Certified correlations of the spin-(2, 5/2, ½) Heisenberg chain of linked isosceles triangles

Each cell n ∈ ℤ has spins aₙ, bₙ and cₙ of lengths 2, 5/2 and ½ (ħ = 1), and

H = Σₙ [−aₙ·bₙ − bₙ·cₙ + 2 aₙ·cₙ + 0.5 cₙ·aₙ₊₁].

Bound the mean of O = cₙ·aₙ₊₁, averaged over n, in every ground state, and then other correlations.

Bounds, including those on probabilities, are rounded outwards (lower ones down, upper ones up). Widths and probabilities come from the printed bounds.

The spectrum of O runs from −1.5 to 1. A matrix-product state of bond dimension χ = 32 has energy at most U = −7.108 per cell. A ground state of H is a trial state for H + tΣₙO, so if that operator's energy is at least L(t), then t⟨O⟩ ≥ L(t) − U.

For t = 0.5, that operator is the sum of the translates of

K = −a₁·b₁ − b₁·c₁ + 2 a₁·c₁ + c₁·a₂.

For total spin 6, with a₁ + b₁ and a₁ + b₁ + c₁ of lengths (7/2, 4), (9/2, 4) or (9/2, 5), the matrix is [[11/12, −5√2/3, 0], [−5√2/3, −403/60, 3√14/10], [0, 3√14/10, −79/20]]. The lowest sectors of K begin at −7.106 for total spin 4, −7.420 for 5 and −7.698 for 6. The lowest is a root of 64λ³ + 624λ² + 636λ − 2887. So ⟨O⟩ ≥ (−7.698 + 7.108)/0.5 ≥ −1.180.

For t = −0.25, take

K = −a₁·b₁ − b₁·c₁ + 2 a₁·c₁ + 0.25 c₁·a₂.

For total spin 6, with a₁ + b₁ and a₁ + b₁ + c₁ of lengths (7/2, 4), (9/2, 4) or (9/2, 5), the matrix is [[1/6, −5√2/3, 0], [−5√2/3, −367/60, 3√14/40], [0, 3√14/40, −167/40]]. The lowest sectors of K begin at −6.727 for total spin 4, −6.824 for 5 and −6.9283 for 6. The lowest is a root of 16λ³ + 162λ² + 291λ − 439. So ⟨O⟩ ≤ (−6.929 + 7.108)/(−0.25) ≤ −0.716.

Averaged over translations, any state's density matrix on the consecutive sites c₁, a₂, b₂, c₂, a₃, b₃, c₃ (written c₁…c₃) has equal marginals on its first and last four spins. Minimizing the energy over all such matrices, at round values of t picked with hindsight from the optimization below, gives:

t | L(t) | ⟨O⟩
−0.5 | −6.751 | ≤ −0.714
−0.2 | −6.9487 | ≤ −0.796
−0.1 | −7.0293 | ≤ −0.787
0.05 | −7.1607 | ≥ −1.054
0.1 | −7.2069 | ≥ −0.989
0.2 | −7.3024 | ≥ −0.972

With t optimized for each side (in places only coarsely), and shown rounded, the interval closes as follows. Each row rests on separate certificates, which are not printed. Widths are fractions of the operator's spectral range.

best cluster tried of each length, by L(0) | L(0) | best t found (lower, upper) | ⟨O⟩ | width | time
a₁…a₂ | −7.154 | 0.5486, −0.395 | −1.180 to −0.733 | 18% | 0.4 s
a₁…b₂ | −7.151 | 0.46, −0.342 | −1.170 to −0.737 | 17% | 0.4 s
a₁…c₂ | −7.120 | 0.23, −0.19413 | −0.998 to −0.786 | 8.5% | 1 s
c₁…c₃ | −7.1156 | 0.20, −0.162 | −0.972 to −0.798 (valid, but perhaps not optimal) | 7.0% | 28 s

Without any U, c₁…c₃ allows −1.5 to 1; with U = −6.24999 (χ = 1), −1.460 to 0.846; with U = −7.1008 (χ = 2), −1.003 to −0.761.

The same method bounds other means. The last two columns, from the density matrix that gives L(0) and from the trial state, are uncertified.

operator | spectral range | proved on c₁…c₃ | width | at L(0) | trial state
aₙ·bₙ | 12 | 4.517 to 4.676 | 1.3% | 4.600 | 4.602
bₙ·cₙ | 3 | −0.901 to −0.723 | 5.9% | −0.814 | −0.817
aₙ·cₙ | 2.5 | −1.471 to −1.405 | 2.6% | −1.442 | −1.445
cₙ·aₙ₊₁ | 2.5 | −0.972 to −0.798 (valid, but perhaps not optimal) | 7.0% | −0.889 | −0.865
(aₙ·bₙ)² | 48.75 | 22.364 to 23.225 | 1.8% | 22.814 | 22.826
bₙ·aₙ₊₁ | 12 | 4.497 to 4.802 | 2.5% | 4.713 | 4.638
cₙ·bₙ₊₁ | 3 | −1.080 to −0.870 | 7.0% | −0.977 | −0.976
aₙ·aₙ₊₁ | 10 | 3.587 to 3.824 | 2.4% | 3.727 | 3.626
bₙ·bₙ₊₁ | 15 | 5.838 to 6.243 | 2.7% | 6.155 | 6.227

These averages over n have consequences. The term −bₙ·cₙ has a positive mean energy, at least 0.723. The spins aₙ and cₙ are entangled for at least some n, as −1.405 < −1, the limit for separable states. The spins cₙ and aₙ₊₁ add up to 3/2 with mean probability 71.9 to 78.9%.